Choosing moments to bound the energy of a 2×3 ladder in the Hubbard model

The six sites have one orbital each, and the seven bonds are 1–2–3, 4–5–6, 1–4, 2–5 and 3–6. The Hamiltonian is H = −t Σ hᵢⱼ + Σ εᵢnᵢ + U Σ nᵢ↑nᵢ↓, where hᵢⱼ = Σσ (c†ᵢσ cⱼσ + h.c.) hops along a bond. Here t = 1 and U = 4, so energies are in units of t. The site energy εᵢ is 3 on sites 1, 3, 4 and 6, and 0 elsewhere.

E₀ is the lowest energy of this finite lattice model with five electrons. Which of nine families of constraints raise a lower bound on it most?

Bounds are rounded outwards (lower ones down, upper ones up). Unless stated otherwise, gaps and percentages come from the printed numbers.

The one-electron levels are −1.562, 0.438, 2, 2.562, 4 and 4.562, so five free electrons leave an open shell, with one in the orbital at 2, at a total of −0.25. With the interaction, the best determinant found gives E₀ ≤ 5.0369, and a Lanczos vector of spin 1/2 over 300 determinants gives E₀ ≤ 4.3865. Their difference, 0.6504, serves as the correlation energy.

A ground state chosen with total Sᶻ = ½ makes the matrix ⟨A†B⟩ positive semidefinite for A, B in any list of operators, and has ⟨A†(Σnᵢ − 5)⟩ = ⟨A†(Sᶻ − ½)⟩ = 0, so the least ⟨H⟩ under these conditions is a lower bound. The first list has 1, cᵢσ, nᵢ, nᵢ↑nᵢ↓, cᵢ↑cᵢ↓, the spins Sᵢ and their adjoints. Operators that lead to an impossible sector are set to annihilate the state. Averaging over the four permutations of the sites that preserve H leaves 72 unknown moments, and the bound is 1.9999. No state has the optimal moments found. They make site 2 empty, single and double with probabilities p₀ = 0.000, p₁ = 1.000 and p₂ = 0.000, for which Cauchy–Schwarz limits √(⟨h₁₂⟩² + ⟨h₂₃⟩² + ⟨h₂₅⟩²) to √(8p₁)(√p₀ + √p₂) = 0.00, yet they have √(1.000² + 1.000² + 0.666²) = 1.56.

At site 2 the equations of motion are
  [c₂↑, H] = −c₁↑ − c₃↑ − c₅↑ + 4n₂↓c₂↑,
  [n₂↓c₂↑, H] = 4n₂↓c₂↑ − (n₂↓c₁↑ − S⁻₂c₁↓ + c†₁↓c₂↑c₂↓) − (n₂↓c₃↑ − S⁻₂c₃↓ + c†₃↓c₂↑c₂↓) − (n₂↓c₅↑ − S⁻₂c₅↓ + c†₅↓c₂↑c₂↓).
They suggest some of these nine candidates, each taken together with adjoints, spin-rotated images and i ↔ j:
- Hubbard operators: nᵢ↓cᵢ↑ on the 6 sites
- spin-flip hops: c†ᵢ↑cⱼ↓ on the 7 bonds
- singlet pairs: cᵢ↑cⱼ↓ − cᵢ↓cⱼ↑ on the 7 bonds
- spin-dressed electrons: Sᶻᵢcⱼ↑ + S⁻ᵢcⱼ↓ on the 7 bonds
- pair-dressed holes: c†ⱼ↓cᵢ↑cᵢ↓ on the 7 bonds
- exchange operators: Sᵢ·Sⱼ on the 7 bonds
- spin-dressed Hubbard operators: Sᶻᵢ(nⱼ↓ − ½)cⱼ↑ + S⁻ᵢ(nⱼ↑ − ½)cⱼ↓ on the 7 bonds
- distant spin dressings: Sᶻᵢcₖ↑ + S⁻ᵢcₖ↓ on the 6 pairs i, k two bonds apart
- three-site density matrices: ρ ⪰ 0 on the 10 connected triples

Each round tries every candidate left. The table gives the share of the remaining gap that it closes, and the best is kept. A row ends when its family is kept. We stop after six rounds. Figures for sets whose bounds aren't printed use unrounded values.

candidate | round 1 | round 2 | round 3 | round 4 | round 5 | round 6
Hubbard operators | 70%
spin-flip hops | 7% | 0% | 6% | <0.1% | <0.1% | 1%
singlet pairs | 26% | 0% | 0% | 0.1% | <0.1% | 0.1%
spin-dressed electrons | <0.1% | 58%
pair-dressed holes | 36% | 7% | 9% | 16% | 9% | 14%
exchange operators | 0% | 0% | 0.2% | 0% | <0.1% | 0.2%
spin-dressed Hubbard operators | 0.1% | 21% | 19% | 26%
distant spin dressings | 0% | 33% | 34% | 25% | 29%
three-site density matrices | 67% | 50% | 36%

round | added | moments | largest block | seconds for the kept set | E₀ ≥ | gap/correlation energy
1 | Hubbard operators | 100 | 6 | 0.08 | 3.6816 | 108%
2 | spin-dressed electrons | 209 | 8 | 0.1 | 4.0888 | 46%
3 | three-site density matrices | 570 | 9 | 0.7 | 4.1973 | 29%
4 | spin-dressed Hubbard operators | 658 | 12 | 1.1 | 4.2458 | 22%
5 | distant spin dressings | 802 | 15 | 1.8 | 4.2868 | 15%
6 | pair-dressed holes | 965 | 19 | 2.3 | 4.3005 | 13%

The spin-dressed electrons work together with the Hubbard operators: they raise the bound by under 0.001 in round 1, but by 0.4072 in round 2. Once the Hubbard operators are in, the gain from three-site density matrices falls from 1.597 to 0.351. Leaving one family out of the final set multiplies its gap by 2.8 (Hubbard operators), 2.2 (spin-dressed electrons), 1.62 (three-site density matrices), 1.37 (spin-dressed Hubbard operators), 1.49 (distant spin dressings) and 1.16 (pair-dressed holes).

Here are some uncertified moments of the optima found, beside the symmetry-averaged trial state's. Spin correlations are left out where the energy needn't fix them yet.

moment | round 1 | round 2 | round 6 | trial state
⟨n₁⟩ | 0.677 | 0.658 | 0.640 | 0.625
⟨n₂⟩ | 1.145 | 1.183 | 1.220 | 1.251
⟨n₁↑n₁↓⟩ | 0.013 | 0.017 | 0.019 | 0.019
⟨n₂↑n₂↓⟩ | 0.187 | 0.235 | 0.271 | 0.296
⟨h₁₂⟩ | 0.948 | 1.001 | 1.070 | 1.159
⟨h₁₄⟩ | 0.924 | 0.776 | 0.648 | 0.532
⟨h₂₅⟩ | 0.512 | 0.409 | 0.275 | 0.083
⟨S₁·S₂⟩ | – | −0.254 | −0.239 | −0.276
⟨S₁·S₄⟩ | – | −0.098 | −0.029 | −0.006
⟨S₂·S₅⟩ | – | −0.074 | −0.037 | −0.036

The mean occupations per one-electron orbital, each rounded on its own, are:

level | round 1 | round 2 | round 6 | trial state
−1.562 | 1.855 | 1.839 | 1.822 | 1.788
0.438 | 1.227 | 1.353 | 1.515 | 1.700
2.000 | 1.358 | 1.300 | 1.131 | 0.976
2.562 | 0.466 | 0.341 | 0.334 | 0.310
4.000 | 0.000 | 0.029 | 0.031 | 0.032
4.562 | 0.094 | 0.137 | 0.169 | 0.195

With the multipliers checked in interval arithmetic, the families kept give 4.3005 ≤ E₀ ≤ 4.3865. For other values of U, here is the bracket with the first list and Hubbard operators, and the share of it that one more family closes.

U | −8 | −2 | 1 | 2 | 8 | 16
E₀ ≤ | −14.928 | −3.626 | 1.253 | 2.552 | 5.909 | 6.751
E₀ ≥ | −15.138 | −3.668 | 1.229 | 2.427 | 4.720 | 5.311
spin-flip hops | 41% | 0% | 0% | 0% | 0% | 0%
singlet pairs | 0% | 0% | 0% | 0% | 0% | 0%
spin-dressed electrons | 71% | 55% | 61% | 59% | 56% | 61%
pair-dressed holes | 64% | 47% | 24% | 18% | 5% | 4%
exchange operators | 0% | 0% | 0% | 0% | 0% | 0%
spin-dressed Hubbard operators | 48% | 16% | 12% | 13% | 23% | 37%
distant spin dressings | 30% | 29% | 32% | 37% | 30% | 31%
three-site density matrices | 96% | 82% | 47% | 40% | 62% | 75%